Contact forces on a line: energy bounds for ABC with masses 1 : 1 : 2

Particles on a continuous line, at zero total momentum, have H = Σpᵢ²/2mᵢ − Σgᵢⱼ δ(xᵢ − xⱼ), with ħ = 1, masses m_A = 1, m_B = 1 and m_C = 2, and couplings g_AC = 4, g_BC = 1 and g_AB = 1, 2 or 5. Bound the bottom E of the spectrum of ABC, and test its stability.

Bounds given as decimals are rounded outwards (lower ones down, upper ones up), and decimal values of ε down. Percentages come from the printed numbers.

Pairs. If the kinetic energy is shared out as Σaᵢⱼpᵢⱼ², with pᵢⱼ conjugate to xᵢ − xⱼ, each attractive pair contributes at least −g²/4a. With μ the reduced mass, the naive a = 1/(4μ) drops the pairs' overall motion, and Hall and Post's a = (mᵢ + mⱼ)/(2μΣm) does not. Their optimized version also mixes spectators' momenta into each pᵢⱼ (particles are numbered alphabetically). Percentages are gaps to the best upper bound, relative to its size.
For g_AB = 1, the attractive pairs AB, AC and BC get a = (1/2, 3/8, 3/8) and E ≥ −1/2 − 32/3 − 2/3 = −71/6 (82%), or a = (1/2, 9/16, 9/16) and E ≥ −1/2 − 64/9 − 4/9 = −145/18 (24%). With p₁₂ = (p₁ − p₂)/2 + (11/31)p₃, p₁₃ = (p₁ − p₃)/2 − (1/7)p₂ and p₂₃ = (p₂ − p₃)/2 − (12/29)p₁, the shares can be a = (0.37703, 0.73922, 0.38019), rounded down, and E ≥ −6.732 (3.3%).
For g_AB = 2, the attractive pairs AB, AC and BC get a = (1/2, 3/8, 3/8) and E ≥ −2 − 32/3 − 2/3 = −40/3 (71%), or a = (1/2, 9/16, 9/16) and E ≥ −2 − 64/9 − 4/9 = −86/9 (23%). With p₁₂ = (p₁ − p₂)/2 + (19/68)p₃, p₁₃ = (p₁ − p₃)/2 − (1/13)p₂ and p₂₃ = (p₂ − p₃)/2 − (21/64)p₁, the shares can be a = (0.57536, 0.71394, 0.27268), rounded down, and E ≥ −8.258 (6.2%).
For g_AB = 5, the attractive pairs AB, AC and BC get a = (1/2, 3/8, 3/8) and E ≥ −25/2 − 32/3 − 2/3 = −143/6 (68%), or a = (1/2, 9/16, 9/16) and E ≥ −25/2 − 64/9 − 4/9 = −361/18 (41%). With p₁₂ = (p₁ − p₂)/2 + (2/13)p₃, p₁₃ = (p₁ − p₃)/2 + (1/11)p₂ and p₂₃ = (p₂ − p₃)/2 − (1/15)p₁, the shares can be a = (0.8405, 0.6163, 0.1754), rounded down, and E ≥ −15.36 (8.2%).

Orderings. Cut space into the orderings of the particles, and split each contact's g into shares y and y′ for the two orderings that meet there. In one ordering, give the particles numbers u that step up by y from left to right. Completing the squares |∂ᵢΨ + 2mᵢuᵢΨ|², with Σmu shifted to 0, absorbs those shares and leaves the energy ε = −2[Σmu² − (Σmu)²/Σm], so E ≥ min ε. One choice is y = g/2. Another is Barta's, 2mᵢuᵢ = −∂ᵢ ln ψ for ψ = exp(−Σκᵢⱼ|xᵢ − xⱼ|) with κ = μg, and then ε is ψ's local energy. Mirror images are counted together.
For g_AB = 1, κ = 1/2 (AB), 8/3 (AC) and 2/3 (BC).
ordering | ε for y = g/2 | 2mu from ψ | its ε
ABC | −11/8 | −19/6, −1/6, 10/3 | −281/36
ACB | −59/8 | −19/6, 2, 7/6 | −241/36
BAC | −83/8 | −7/6, −13/6, 10/3 | −209/36
Halving is limited by BAC, where u = (0, 1/2, 5/2) and E ≥ −2[51/4 − (11/2)²/4] = −83/8 (59%). Barta's choice is limited by ABC, and gives E ≥ −281/36 (20%).
For g_AB = 2, κ = 1 (AB), 8/3 (AC) and 2/3 (BC).
ordering | ε for y = g/2 | 2mu from ψ | its ε
ABC | −3 | −11/3, 1/3, 10/3 | −86/9
ACB | −59/8 | −11/3, 2, 5/3 | −82/9
BAC | −27/2 | −5/3, −5/3, 10/3 | −50/9
Halving is limited by BAC, where u = (0, 1, 3) and E ≥ −2[19 − 7²/4] = −27/2 (74%). Barta's choice is limited by ABC, and gives E ≥ −86/9 (23%).
For g_AB = 5, κ = 5/2 (AB), 8/3 (AC) and 2/3 (BC).
ordering | ε for y = g/2 | 2mu from ψ | its ε
ABC | −99/8 | −31/6, 11/6, 10/3 | −641/36
ACB | −59/8 | −31/6, 2, 19/6 | −697/36
BAC | −219/8 | −19/6, −1/6, 10/3 | −281/36
Halving is limited by BAC, where u = (0, 5/2, 9/2) and E ≥ −2[187/4 − (23/2)²/4] = −219/8 (93%). Barta's choice is limited by ACB, and gives E ≥ −697/36 (36%).

Best shares. Maximizing min ε, with y + y′ ≥ g at each contact, is a convex problem, whose solution is rounded here. The last column compares its multipliers with the orderings' probabilities in the best one-term trial state, each rounded so that they add up to 1. For g_AB = 1:
ordering | y | ε | probability
ABC | 1.39, 0.82 | −6.523 | 0.183 / 0.167
ACB | 2.02, 0.18 | −6.533 | 0.436 / 0.436
BAC | −0.39, 1.98 | −6.525 | 0.381 / 0.397
So E ≥ −6.533, and with six decimals in y, E ≥ −6.528 (0.18%, 0.05 s).
For g_AB = 2:
ordering | y | ε | probability
ABC | 1.819, 0.593 | −7.824 | 0.230 / 0.204
ACB | 2.116, 0.407 | −7.826 | 0.415 / 0.398
BAC | 0.181, 1.884 | −7.831 | 0.355 / 0.398
So E ≥ −7.831, and with six decimals in y, E ≥ −7.827 (0.67%, <0.01 s).
For g_AB = 5:
ordering | y | ε | probability
ABC | 3.07, 0.04 | −14.39 | 0.309 / 0.289
ACB | 2.65, 0.96 | −14.47 | 0.352 / 0.314
BAC | 1.93, 1.35 | −14.45 | 0.339 / 0.397
So E ≥ −14.47, and with six decimals in y, E ≥ −14.44 (1.8%, 0.01 s).

Upper bounds. The state exp(−Σ c × gap between neighbours) is continuous if each rate c depends only on the two groups that the gap separates, and an ordering then has weight Π1/c, as does its mirror image.
For g_AB = 1, ψ has c = 19/6 (A|BC), 7/6 (B|AC) and 10/3 (C|AB), and the weighted mean of its ε gives E ≤ −6.496. Rates (3.1, 1.3, 3.4) give −6.510, and a sum of six such terms gives −6.516 (0.9 s).
For g_AB = 2, ψ has c = 11/3 (A|BC), 5/3 (B|AC) and 10/3 (C|AB), and the weighted mean of its ε gives E ≤ −100/13. Rates (3.5, 1.8, 3.5) give −7.747, and a sum of six such terms gives −7.775 (0.6 s).
For g_AB = 5, ψ has c = 31/6 (A|BC), 19/6 (B|AC) and 10/3 (C|AB), and the weighted mean of its ε gives E ≤ −387/28. Rates (4.8, 3.5, 3.8) give −14.06, and a sum of six such terms gives −14.19 (0.9 s).

Result. The same method bounds the fragments, whose energies are the break-up thresholds. For g_AB = 1, −6.528 ≤ E ≤ −6.516. The thresholds obey E(AC) ≥ −16/3, E(BC) ≥ −1/3 and E(AB) ≥ −1/4, so ABC is stable by at least 1.1. For g_AB = 2, −7.827 ≤ E ≤ −7.775. The thresholds obey E(AC) ≥ −16/3, E(AB) ≥ −1 and E(BC) ≥ −1/3, so ABC is stable by at least 2.4. For g_AB = 5, −14.44 ≤ E ≤ −14.19. The thresholds obey E(AB) ≥ −25/4, E(AC) ≥ −16/3 and E(BC) ≥ −1/3, so ABC is stable by at least 7.9.